Band bottom of a hexagonal array of quantum dots with space group P6₅

A particle in the infinite continuum has H = −∇²/(4π²) + V. The cell is spanned by two unit vectors 120° apart and a perpendicular one of length 1.6. With centres in fractional coordinates, V = −0.5 in balls of radius 0.22 centred at (0.2, 0.55, 0), (0.35, 0.8, 1/3), (0.45, 0.65, 2/3), (0.55, 0.35, 1/6), (0.65, 0.2, 5/6) and (0.8, 0.45, 1/2); and V = 0 elsewhere. Bound its least energy E₀.

Bounds are rounded outwards (lower ones down, upper ones up), and each term in a sum's upper bound is rounded up. Percentage widths come from the printed numbers.

The balls fill f = 6×(4π/3)×0.22³/(1.6×√3/2) ≈ 0.19313 of the cell. So ⟨V⟩ ≈ −0.09657, its variance is σ² ≈ 0.03896, and −0.5 ≤ E₀ ≤ −0.0965. Wave vectors are listed in the reciprocal basis, so exp(2πi G·r) is periodic for integers G = (h, j, l), and |G|² = (4/3)[h² + hj + j² + (75/256)l²]. The ground state is periodic, and every wave but the constant has kinetic energy t = |G|² ≥ 0.390625. Temple's bound fails, since 0.390625 − 0.5 doesn't exceed ⟨V⟩. Capping all those t at 0.390625 lowers H to 0.390625 + V minus 0.390625 times the projector on the constant. So E is a lower bound if 0.390625 + V − E is positive, with harmonic mean at least 0.390625. At E = −0.2565 that mean is 1/(0.19313/0.147125 + 0.80687/0.647125) ≈ 0.39069.

The Fourier coefficients are V(G) = V f F S, where F = 3(sin x − x cos x)/x³ at x = 2π|G| × radius, and S is the mean of exp(−2πi G·r) over the centres. Let w sum |V(G)|² over a set of equivalent G, so that by Parseval the w total σ². Among the first shells, it vanishes for (0, 0, 1), (0, 0, 2) and (0, 0, 3). Off the constant, H ≥ t − 0.5, so by the Schur complement any E below −0.109375 with Σ w/(t − 0.5 − E) ≤ ⟨V⟩ − E is a lower bound. Try E = −0.1122, with F and w calculated from unrounded values:

G | count | t | x | F | S | w | w/(t − 0.3878) ≤
(1, 0, 0) | 6 | 4/3 | 1.60 | 0.767 | −0.410 | 0.005537 | 0.00586
(1, 0, 1) | 12 | 331/192 | 1.81 | 0.707 | −0.144 − 0.131i | 0.002121 | 0.00159
(1, 0, 2) | 12 | 139/48 | 2.35 | 0.545 | 0.359 + 0.105i | 0.004669 | 0.00187
(1, 1, 0) | 6 | 4 | 2.76 | 0.417 | 0.466 | 0.002111 | 0.00059
(1, 1, 1) | 12 | 281/64 | 2.90 | 0.377 | −0.064 + 0.566i | 0.005159 | 0.00129

The remaining 0.019363, or 50% of σ², has t ≥ 931/192 and adds at most 0.00435. The total, 0.01555, is under ⟨V⟩ − E ≥ 0.01563, so E₀ ≥ −0.1122, which beats −0.2565.

In real space, cut out a ball of radius 0.275 around each dot, with a free (Neumann) wall, which can only lower the energy. These don't overlap, and H ≥ 0 between them. At E = −0.2616 the radial solution sin(qr)/r has q ≈ 3.068, no node, and u′/u ≈ −0.712 at r = 0.22. The outer solution, with decay rate 3.214 and no slope at the wall, has the lower value −0.713 there. Joined, they make a positive u with Hu ≥ Eu, so E₀ ≥ −0.2616, which is no better than −0.1122.

Now keep all waves below t = Λ, and write [g] for a function's matrix in them. Schur's bound subtracts ([V²] − [V]²)/(Λ − 0.5 − E) from [V]. Capping the kinetic energy at Λ replaces [V] by [1/(Λ + V − E)]⁻¹ − Λ + E, since a positive g is at least [1/g]⁻¹. Either way, E is a lower bound if t plus that matrix has no eigenvalue below E.

waves | Λ | Ritz (upper) | Schur | capped | width/(⟨V⟩ − E₀) | time
1 | 0.391 | −0.09 | −0.31 | −0.26 | 1480% | 3 ms
23 | 2.90 | −0.101 | −0.116 | −0.115 | 122% | 4 ms
43 | 4.39 | −0.1042 | −0.1114 | −0.1110 | 59% | 6 ms
135 | 8.85 | −0.1077 | −0.1092 | −0.1092 | 13% | 41 ms
391 | 52/3 | −0.10789 | −0.10849 | −0.10849 | 5.2% | 0.6 s
989 | 31.1 | −0.10806 | −0.10829 | −0.10829 | 2.0% | 9.3 s

So −0.10829 ≤ E₀ ≤ −0.10806. The table's percentages take ⟨V⟩ − E₀ as 0.01149. From 135 waves on, the width falls about as Λ^−1.5. The Ritz state has kinetic energy 0.012, and 24% of its weight in the balls, which fill 19%.

Second-order perturbation theory has Σw/t ≈ 0.00415 + 0.00123 + 0.00161 + 0.00053 + 0.00118, plus at most 0.00400. Its energy, in [−0.1093, −0.1052], isn't placed on either side of E₀ by these bounds.

At other strengths:

V scaled by | ⟨V⟩ | capped, one wave | E₀ from 391 waves
−1 | 0.0966 | 0.0445 | [0.08634, 0.08680]
0.25 | −0.0241 | −0.0318 | [−0.02485, −0.02481]
1 | −0.0966 | −0.2565 | [−0.10849, −0.10789]
4 | −0.3863 | −1.6983 | [−0.616, −0.602]